Stretching zero-point energy of OCS

Consider the 2 bonds of OCS, leaving out all other motion: 1 is C–O (1.156 Å, a = 2.32 Å⁻¹); 2 is C–S (1.562 Å, a = 1.96 Å⁻¹). With Δrᵢ a bond's extension and aᵢ its Morse parameter, let xᵢ = aᵢΔrᵢ ∈ ℝ, pᵢ = −i∂/∂xᵢ and yᵢ = 1 − exp(−xᵢ). Wilson's kinetic matrix and B3LYP/def2-TZVPP force constants, rounded and without couplings under 0.4%, give symmetric matrices g and f. In cm⁻¹, H = p·gp + y·fy, with

p·gp = 13.23p₁² + 7.422p₂² − 12.78p₁p₂,
y·fy = 77810y₁² + 49440y₂² + 12020y₁y₂.

Bound its lowest eigenvalue E. All claims are about this model, not about experiment.

Bounds, including any figure marked "at least" or "at most", are rounded outwards (lower ones down, upper ones up); within lower bounds, ε and d·η/2 are rounded up, and the bonds' energies down, while the full N is shrunk slightly. The percentages below come from the printed numbers.

Uncoupled, each bond would be a Morse oscillator with energy √(gᵢᵢfᵢᵢ) − gᵢᵢ/4, in all 1011.299 + 603.903 = 1615.202. Since |2gᵢⱼpᵢpⱼ| ≤ ε(gᵢᵢpᵢ² + gⱼⱼpⱼ²) for ε = |gᵢⱼ|/√(gᵢᵢgⱼⱼ), and likewise for f, paying for the cross terms leaves the shares (0.355, 0.355) of the gᵢᵢ and (0.903, 0.903) of the fᵢᵢ. So E ≥ 573.28 + 342.31 = 915.59, and with one quantum in bond 2 the next level is at least 1596.26.

Completing a square with any vector field F(x) gives p·gp ≥ div F − F·g⁻¹F. Take F = N(y − η) for a matrix N with diagonal d, so that div F = Σdᵢ(1 − yᵢ), and put η = f⁻¹d/2. What remains is a quadratic form, and

E ≥ tr N − d·η/2 whenever f − Nᵀg⁻¹N ⪰ 0.

For N = diag(687, 336.6) that matrix has the pivots 16700, 7.45, and E ≥ 1023.6 − 1.93. The choice N = √(gf) makes the matrix vanish. Its trace is half the sum of the harmonic frequencies 881.5, 2121.6, which before their rounding is at least 1501.54. It has d = (971.37, 530.17) and η = (0.00588, 0.00465), whose unrounded values give d·η/2 ≤ 4.09. A rounded version that passes the test exactly is N = [971.36, −157.44; −301.42, 530.17], which gives 1497.44.

From above, take the product of exp(−bᵢ(1 − mᵢ)xᵢ + bᵢyᵢ), with b = (76.69, 81.62) and means ⟨y⟩ = m = (0.0061, 0.00538). Its energy is 805.47 (kinetic) + 805.45 (variances) + 4.72 (m·fm). Ritz's method multiplies it by polynomials in y. Each distance below is to the best opposite bound, 1497.731 or 1497.748, relative to the anharmonic correction 4.09.

method | bound | distance | time
N diagonal | ≥ 1021.67 | 11600% | 20 ms
N full (4 entries) | ≥ 1497.45 | 7.3% | <1 ms
degree 0 (1 function) | ≤ 1615.7 | 2880% | 10 ms
degree 2 (6 functions) | ≤ 1508.5 | 263% | 10 ms
degree 4 (15 functions) | ≤ 1499.0 | 31% | 10 ms
degree 6 (28 functions) | ≤ 1497.89 | 3.9% | 10 ms
degree 8 (45 functions) | ≤ 1497.764 | 0.81% | 10 ms
degree 12 (91 functions) | ≤ 1497.748 | 0.42% | 10 ms

Temple's inequality, with the variance 1.575 at degree 12 and the next level's bound 1596.26, gives E ≥ 1497.731. That beats the full N. So 1497.731 ≤ E ≤ 1497.748 for OCS, and the uncoupled value is too high by at least 110.

Relative to the diagonal, bonds 1 and 2 are coupled by −0.645 in g and 0.097 in f, and their y's have correlation −0.393 in the Ritz state. Ignoring it costs at most 480 from below (N diagonal) and at most 120 from above (a product).

Gaps and ratios use the printed bounds unless stated. Intermediate decimals and uncertified values are each rounded from full precision. The final lower bound is from Temple's inequality. The rounded N that is printed proves less.